Bounds on the lowest ²B₂ and ⁴B₂ levels of Li₂He⁵⁺ (isosceles triangle with apex angle 90°, R = 1 bohr)

Three electrons move in the continuum around fixed nuclei: Li(1) and Li(2) are each a distance R from He, at an angle of 90°, where R = 1. In atomic units Ĥ = h₁ + h₂ + h₃ + 1/r₁₂ + 1/r₁₃ + 1/r₂₃, with h = −∇²/2 − 3/r_Li(1) − 2/r_He − 3/r_Li(2). Energies omit the nuclear repulsion, 2·6/1 + 9/1.4142 ≈ 18.364. The point group is C2v, with Li(1) at (0, 0.71, −0.18), He at (0, 0, 0.53) and Li(2) at (0, −0.71, −0.18). In each of the sectors ²B₂ (transforming like y) and ⁴B₂, the levels are E₀ ≤ E₁ ≤ …, with each multiplet counted once. Enclose E₀.

Bounds are rounded outwards (lower ones and ρ down, upper ones up). Percentage gaps come from the printed numbers.

The simplest bound unites the centres. With the hydrogen-like g_A = −∇²/2 − 8/r_A, h = (3/8)g_Li(1) + (1/4)g_He + (3/8)g_Li(2), so dropping the repulsion and filling each g's shells gives at least −72 for doublets (1s² 2s) and −48 for quartets (1s 2s 2p). The states of h below −1.52 are counted by the eigenvalues above 1 of its Birman–Schwinger kernel. Expanding that in 1950 Sturmians, with a bound on the rest, shows that eigenvalue number 30 is at most 0.978, so there are only 29: 12×a₁ + 7×b₂ + 7×b₁ + 3×a₂. Gaussian orbitals |i⟩ approximate those, and 5×a₁ + 3×b₂ + a₂ + b₁ more allow for correlation. Bounds on their residuals prove h ≥ Σ eᵢ|i⟩⟨i| − 1.52(1 − P), where P projects on all 39. These are the main ones used below, with their radius about the centre of charge, their mean inverse distance from each kind of centre (which shows where they sit) and their e:

orbital | √⟨r²⟩ | ⟨1/r_Li(1)⟩ | ⟨1/r_He⟩ | e
1a₁ | 0.758 | 1.69 | 1.46 | −9.406
1b₂ | 0.887 | 2.00 | 1.01 | −8.206
2a₁ | 0.919 | 1.21 | 2.12 | −6.325
1b₁ | 1.14 | 0.92 | 0.99 | −4.864
3a₁ | 1.2 | 1.08 | 0.88 | −4.345
4a₁ | 1.6 | 0.79 | 0.72 | −3.869
2b₂ | 1.4 | 0.86 | 0.92 | −3.690
1a₂ | 1.5 | 0.81 | 0.72 | −3.404
3b₂ | 1.9 | 0.75 | 0.59 | −3.256
5a₁ | 1.6 | 0.68 | 0.81 | −3.092

Without repulsion a configuration has its bare energy, the sum of its e. Bazley's projection restores part of the repulsion: by Cauchy–Schwarz, 1/r₁₂ is at least the operator that is (Q r₁₂ Q)⁻¹ on a set Q of orbital pairs and 0 elsewhere. One use of it is to split Ĥ into pairs, as half the sum of hᵢ + hⱼ + 2/rᵢⱼ. Each term is then above −16.043 (³B₂) as a triplet and −16.601 (¹A₁) as a singlet. That gives (3/4)(−16.043 − 16.601) ≥ −24.483 for doublets, which have on average 3/2 pairs of each kind, and (3/2)(−16.043) ≥ −24.065 for quartets, whose three pairs are all triplets. With the three projected repulsions kept together, a state with an electron outside P is only known to lie above the other two electrons' bound plus that electron's −1.52. That is a ceiling on the bounds, at −17.630 − 1.52 = −19.150 for doublets and −16.816 − 1.52 = −18.336 for quartets. With all pairs in Q, the sectors with the lowest bounds are:

sector | lowest configuration | bare | configurations | E₀ ≥
²B₂ | (1a₁)² 1b₂ | −9.406 − 9.406 − 8.206 = −27.018 | 5108 | −23.826
²A₁ | 1a₁ (1b₂)² | −9.406 − 8.206 − 8.206 = −25.818 | 5332 | −22.674
²B₁ | (1a₁)² 1b₁ | −9.406 − 9.406 − 4.864 = −23.676 | 4768 | −20.856
²A₂ | 1a₁ 1b₂ 1b₁ | −9.406 − 8.206 − 4.864 = −22.476 | 4552 | −19.989
⁴B₂ | 1a₁ 1b₂ 2a₁ | −9.406 − 8.206 − 6.325 = −23.937 | 2364 | −21.404
⁴A₂ | 1a₁ 1b₂ 1b₁ | −9.406 − 8.206 − 4.864 = −22.476 | 2200 | −20.092
⁴A₁ | 1a₁ 1b₂ 2b₂ | −9.406 − 8.206 − 3.690 = −21.302 | 2343 | −19.133
⁴B₁ | 1a₁ 1b₂ 1a₂ | −9.406 − 8.206 − 3.404 = −21.016 | 2232 | −18.903

The next bare energies in ²B₂ are 1a₁ 1b₂ 2a₁ at −23.937, (1a₁)² 2b₂ at −22.502 and (1a₁)² 3b₂ at −22.068. The next bare energies in ⁴B₂ are 1a₁ 1b₂ 3a₁ at −21.957, 1a₁ 1b₂ 4a₁ at −21.481 and 1a₁ 1b₂ 5a₁ at −20.704. With Q limited to pairs of the lowest orbitals (53 s in all), the ceiling and the first two levels' bounds are:

orbitals | ²B₂ ceiling | E₀ ≥ | E₁ ≥ | ⁴B₂ ceiling | E₀ ≥ | E₁ ≥
2 | −19.253 | −24.130 | −23.204 | −18.398 | −23.204 | −21.224
3 | −19.238 | −24.085 | −21.409 | −18.392 | −21.598 | −21.218
4 | −19.234 | −24.080 | −21.405 | −18.392 | −21.598 | −21.218
6 | −19.207 | −24.013 | −21.378 | −18.369 | −21.564 | −19.942
9 | −19.203 | −23.980 | −21.229 | −18.362 | −21.526 | −19.935
13 | −19.199 | −23.974 | −21.199 | −18.361 | −21.509 | −19.702
29 | −19.189 | −23.945 | −21.164 | −18.355 | −21.485 | −19.659
34 | −19.164 | −23.882 | −21.091 | −18.343 | −21.439 | −19.596
39 | −19.150 | −23.826 | −21.031 | −18.336 | −21.404 | −19.575

For a normalized ψ of K symmetrized correlated Gaussians, λ = ⟨Ĥ⟩ is an upper bound and r = (Ĥ − λ)ψ is the residual. If λ < ρ ≤ E₁, then (Ĥ − E₀)(Ĥ − ρ) ≥ 0, which gives Temple's E₀ ≥ λ − ‖r‖²/(ρ − λ). Even with half its kinetic energy, h is certified to stay above −14.5. So with T the electrons' kinetic energy and any s > 0, Ĥ + c ≥ (T + s)/2 for c = 43.5 + s/2. Dividing the product by Ĥ + c discounts the residual's short wavelengths, and gives the weighted bound E₀ ≥ λ − μ(ρ + c)/(ρ − λ) for a certified μ ≥ 2⟨r|(T + s)⁻¹|r⟩. Both norms are rounded up far enough to cover the rounding of λ.

²B₂ has ρ = −21.031, s = 10 and c = 48.5:

K | λ | ‖r‖² | μ | Temple's bound | weighted bound | seconds
2 | −22.942 | 52.8 | 0.854 | −50.6 | −35.218 | 0.2
4 | −23.356 | 50.0 | 0.506 | −44.9 | −29.335 | 0.5
8 | −23.534 | 38.4 | 0.246 | −38.9 | −26.234 | 1.0
16 | −23.630 | 26.3 | 0.0983 | −33.8 | −24.669 | 2.4
32 | −23.666 | 15.0 | 0.0339 | −29.36 | −24.020 | 7.0
64 | −23.679 | 9.48 | 0.00990 | −27.26 | −23.782 | 26
128 | −23.6835 | 5.12 | 0.00217 | −25.62 | −23.7060 | 96

In the last row ρ − λ = 2.6525, so the weighted bound subtracts 0.00217·27.469/2.6525 ≤ 0.0225.

⁴B₂ has ρ = −19.575, s = 10 and c = 48.5:

K | λ | ‖r‖² | μ | Temple's bound | weighted bound | seconds
2 | −20.786 | 56.8 | 0.768 | −67.7 | −39.130 | 0.3
4 | −21.106 | 38.5 | 0.306 | −46.3 | −26.888 | 0.6
8 | −21.246 | 35.0 | 0.181 | −42.2 | −24.380 | 1.5
16 | −21.321 | 17.9 | 0.0651 | −31.6 | −22.400 | 3.3
32 | −21.348 | 11.9 | 0.0184 | −28.06 | −21.649 | 8.6
64 | −21.3554 | 6.68 | 0.00523 | −25.11 | −21.4404 | 28
128 | −21.3573 | 3.47 | 0.00116 | −23.31 | −21.3762 | 100

In the last row ρ − λ = 1.7823, so the weighted bound subtracts 0.00116·28.925/1.7823 ≤ 0.0189.

Here are the lower bounds together. In brackets is each one's gap to the best upper bound, relative to the ionization energy (the ion's ground energy, from a separate trial function, less this level's upper bound: −17.577 + 23.683 = 6.106 for ²B₂) and the mean electron repulsion (2.498 for ⁴B₂).

method | ²B₂ | ⁴B₂
united centres | −72 (791%) | −48 (1067%)
bare | −27.018 (55%) | −23.937 (103%)
pairs | −24.483 (13%) | −24.065 (108%)
Bazley, 39 orbitals | −23.826 (2.3%) | −21.404 (1.9%)
Temple | −25.62 (32%) | −23.31 (78%)
weighted | −23.7060 (0.37%) | −21.3762 (0.76%)
E₀ ∈ | [−23.7060, −23.6835] | [−21.3762, −21.3573]

⁴B₂ − ²B₂ is in [2.3073, 2.3487], and the first row whose bound on ⁴B₂ proves that order is "Bazley, 39 orbitals". Adding at least 18.363 for the centres puts ²B₂ above −5.343, at least 6.379 above separated ground-state Li⁺ + Li²⁺ + He²⁺ (at most −(3 − 5/16)² − 9/2 ≤ −11.722, by a screened 1s² trial function). Adding at least 18.363 for the centres puts ⁴B₂ above −3.014, at least 7.986 above separated ground-state Li²⁺ + Li²⁺ + He⁺ (−9/2 − 9/2 − 2 = −11). The lowest doublet is ²B₂, as the same methods give ²A₁ ≥ −22.674, ²B₁ ≥ −20.856 and ²A₂ ≥ −19.989. The lowest quartet is ⁴B₂, as the same methods give ⁴A₂ ≥ −20.092, ⁴A₁ ≥ −19.133 and ⁴B₁ ≥ −18.903. The last trial functions have these means, which are not bounds (Σ runs over the electrons or their pairs, and equivalent centres are averaged):

state | kinetic energy | r₁₂ | Σ1/rᵢⱼ | Σ1/r_Li(1) | Σ1/r_He
²B₂ | 12.000 | 1.21 | 3.155 | 5.180 | 3.880
⁴B₂ | 13.803 | 1.36 | 2.498 | 4.801 | 4.426